Building a superpotential for a Coulomb-plus-logarithmic potential for bottom–charm mesons, one function at a time

In the continuum in three dimensions, H = −0.4∇² + V(r), in GeV and GeV⁻¹, for a reduced mass of 1.25, with V(r) = −0.1/r + 0.6 ln r. Bound the lowest level E with ℓ = 0 and with ℓ = 1 by factorizing H. Errors are relative to the kinetic energy.

Bounds are rounded outwards (lower ones down, upper ones up). Errors come from the printed numbers, unless stated otherwise.

For ℓ = 0 and any φ(r), let A = d/dr − 1/r + φ. On reduced radial functions H = 0.4A†A + L, where L = V + 0.4(φ′ + 2φ/r − φ²), so E ≥ inf L (Barta), as A†A ≥ 0. If the solution of Au = 0 has a finite norm and energy, it gives the upper bound ⟨L⟩. Maximizing inf L is a convex problem. Of 27 candidate terms, each step adds the one that does best and can be rounded and proved in interval arithmetic, with near ties going to the shorter formula. A few of the others, picked by rank, are compared with it, using unrounded and uncertified optima. The tables give each step's bounds, L at a few radii, and the time to round and prove the lower bound. Errors are measured from the middle of the node count's interval.

1. Alone, a constant leaves an error of 35%. Using 1/(5 + r) instead would make it 1.5 times as large, and using e^(−0.2r) instead would make it 1.6 times as large. With φ = 0.9, L = 0.62/r − 0.324 + 0.6 ln r ≥ 0.295, tightest at r ≈ 1.0. Here u = r exp(−0.9r).
2. Adding 1/(2 + r) removes 96% of the error. That gain would be 95% as large with e^(−0.5r), 86% with r e^(−0.04r²) and under 1% with 1/r. With φ = 1.77 − 2.847/(2 + r), L = 1.316/r − 1.25316 + 0.6 ln r − 2.2776/(r(2 + r)) + 4.031352/(2 + r) − 2.1033636/(2 + r)² ≥ 0.4122, tightest at r ≈ 0.70 and 2.2. Here u = r (2 + r)^(2.847) exp(−1.77r).
3. Adding r/√(0.25 + r²) removes 60% of the error. That gain would be 87% as large with r e^(−r²), 60% with r/(1 + r²) and under 1% with 1/r. With φ = 1.62 − 2.74/(2 + r) + 0.1163r/√(0.25 + r²), L = 1.196/r − 1.04976 + 0.6 ln r + 0.13956/√(0.25 + r²) − 0.1507248r/√(0.25 + r²) − 2.192/(r(2 + r)) + 3.55104/(2 + r) − 0.005410276r²/(0.25 + r²) + 0.2549296r/((2 + r)√(0.25 + r²)) − 1.90704/(2 + r)² − 0.04652r²/(0.25 + r²)^(3/2) ≥ 0.4152, tightest at r ≈ 0.44 and 1.6.
4. Adding r e^(−0.5r) removes 66% of the error. That gain would be 97% as large with r/√(4 + r²). With φ = 1.66 − 2.85/(2 + r) + 0.1503r/√(0.25 + r²) − 0.0548r e^(−0.5r), φ′ = 2.85/(2 + r)² + 0.3006/(1 + 4r²)^(3/2) + 0.0274(r − 2)e^(−0.5r) and L ≥ 0.41649, tightest at r ≈ 0.98 and 2.2.
5. Adding 1/(0.5 + r) removes 52% of the error. That gain would be 56% as large with r/(4 + r²). With φ = 1.82 − 2.39/(2 + r) − 0.005r/√(0.25 + r²) − 0.1064r e^(−0.5r) − 0.2154/(0.5 + r), φ′ = 2.39/(2 + r)² − 0.01/(1 + 4r²)^(3/2) + 0.0532(r − 2)e^(−0.5r) + 0.8616/(1 + 2r)² and L ≥ 0.41684, tightest at r ≈ 1.3 and 3.0.

A validated node count gives 0.417163146 < E < 0.417163147, with a kinetic energy near 0.346.
step | lower | error | upper | error | L(0.2) | L(0.75) | L(1.4) | L(2.3) | L(4) | time
1 | 0.295 | 35% | 0.435 | 5.2% | 1.810 | 0.330 | 0.321 | 0.445 | 0.663 | 8 ms
2 | 0.4122 | 1.4% | 0.41727 | 0.031% | 0.5827 | 0.4124 | 0.4140 | 0.4122 | 0.4262 | 50 ms
3 | 0.4152 | 0.57% | 0.417189 | 0.0075% | 0.4364 | 0.4157 | 0.4154 | 0.4169 | 0.4391 | 0.1 s
4 | 0.41649 | 0.19% | 0.4171662 | 0.00088% | 0.42267 | 0.41677 | 0.41667 | 0.41650 | 0.42187 | 0.2 s
5 | 0.41684 | 0.093% | 0.41716396 | 0.00024% | 0.42353 | 0.41708 | 0.41685 | 0.41694 | 0.41785 | 0.3 s

Refitting without one term multiplies the final unrounded error by 19 (a constant), 15 (1/(2 + r)), 1.0 (r/√(0.25 + r²)), 3.7 (r e^(−0.5r)) and 2.1 (1/(0.5 + r)). At step 5 the dual optimum (uncertified), the lowest-energy distribution that these terms can't rule out, puts probabilities 0.118, 0.702 and 0.180 at r ≈ 0.374, 1.31 and 2.99. Its ⟨r⟩ ≈ 1.50 and ⟨V⟩ ≈ 0.0712 compare with the true 1.50 and 0.0716.

For ℓ = 1, L = V + 0.4(φ′ + 4φ/r − φ²).

1. Alone, a constant leaves an error of 19%. Using 1/(10 + r) instead would make it 1.5 times as large, and using e^(−0.1r) instead would make it 1.6 times as large. With φ = 0.9, L = 1.34/r − 0.324 + 0.6 ln r ≥ 0.758, tightest at r ≈ 2.2. Here u = r² exp(−0.9r).
2. Adding 1/(5 + r) removes 93% of the error. That gain would be 98% as large with e^(−0.5r). With φ = 1.91 − 7.62/(5 + r), L = 2.956/r − 1.45924 + 0.6 ln r − 12.192/(r(5 + r)) + 11.64336/(5 + r) − 20.17776/(5 + r)² ≥ 0.8153, tightest at r ≈ 1.9 and 6.4. Here u = r² (5 + r)^(7.62) exp(−1.91r).
3. Adding r/(4 + r²) removes 91% of the error. That gain would be 99.8% as large with 1/(0.5 + r). With φ = 1.921 − 8.31/(5 + r) + 0.3055r/(4 + r²), L = 2.9736/r − 1.4760964 + 0.6 ln r − 13.296/(r(5 + r)) + 12.770808/(5 + r) + 0.611/(4 + r²) − 0.4694924r/(4 + r²) − 24.29844/(5 + r)² + 2.030964r/((5 + r)(4 + r²)) − 0.2817321r²/(4 + r²)² ≥ 0.81917, tightest at r ≈ 1.2 and 2.7.

A validated node count gives 0.81953050 < E < 0.81953051, with a kinetic energy near 0.322.
step | lower | error | upper | error | L(0.7) | L(1.6) | L(2.6) | L(3.7) | L(6) | time
1 | 0.758 | 19% | 0.830 | 3.3% | 1.376 | 0.796 | 0.765 | 0.823 | 0.974 | 9 ms
2 | 0.8153 | 1.3% | 0.81967 | 0.043% | 0.9156 | 0.8166 | 0.8167 | 0.8177 | 0.8155 | 40 ms
3 | 0.81917 | 0.11% | 0.8195339 | 0.0011% | 0.8298 | 0.81939 | 0.81918 | 0.81926 | 0.81948 | 0.1 s

At step 3 the dual optimum (uncertified), the lowest-energy distribution that these terms can't rule out, puts probabilities 0.20, 0.69 and 0.11 at r ≈ 1.20, 2.72 and 4.95. Its ⟨r⟩ ≈ 2.66 and ⟨V⟩ ≈ 0.497 compare with the true 2.66 and 0.497.

These factorizations alone put the excitation energy between 0.40200 and 0.40270.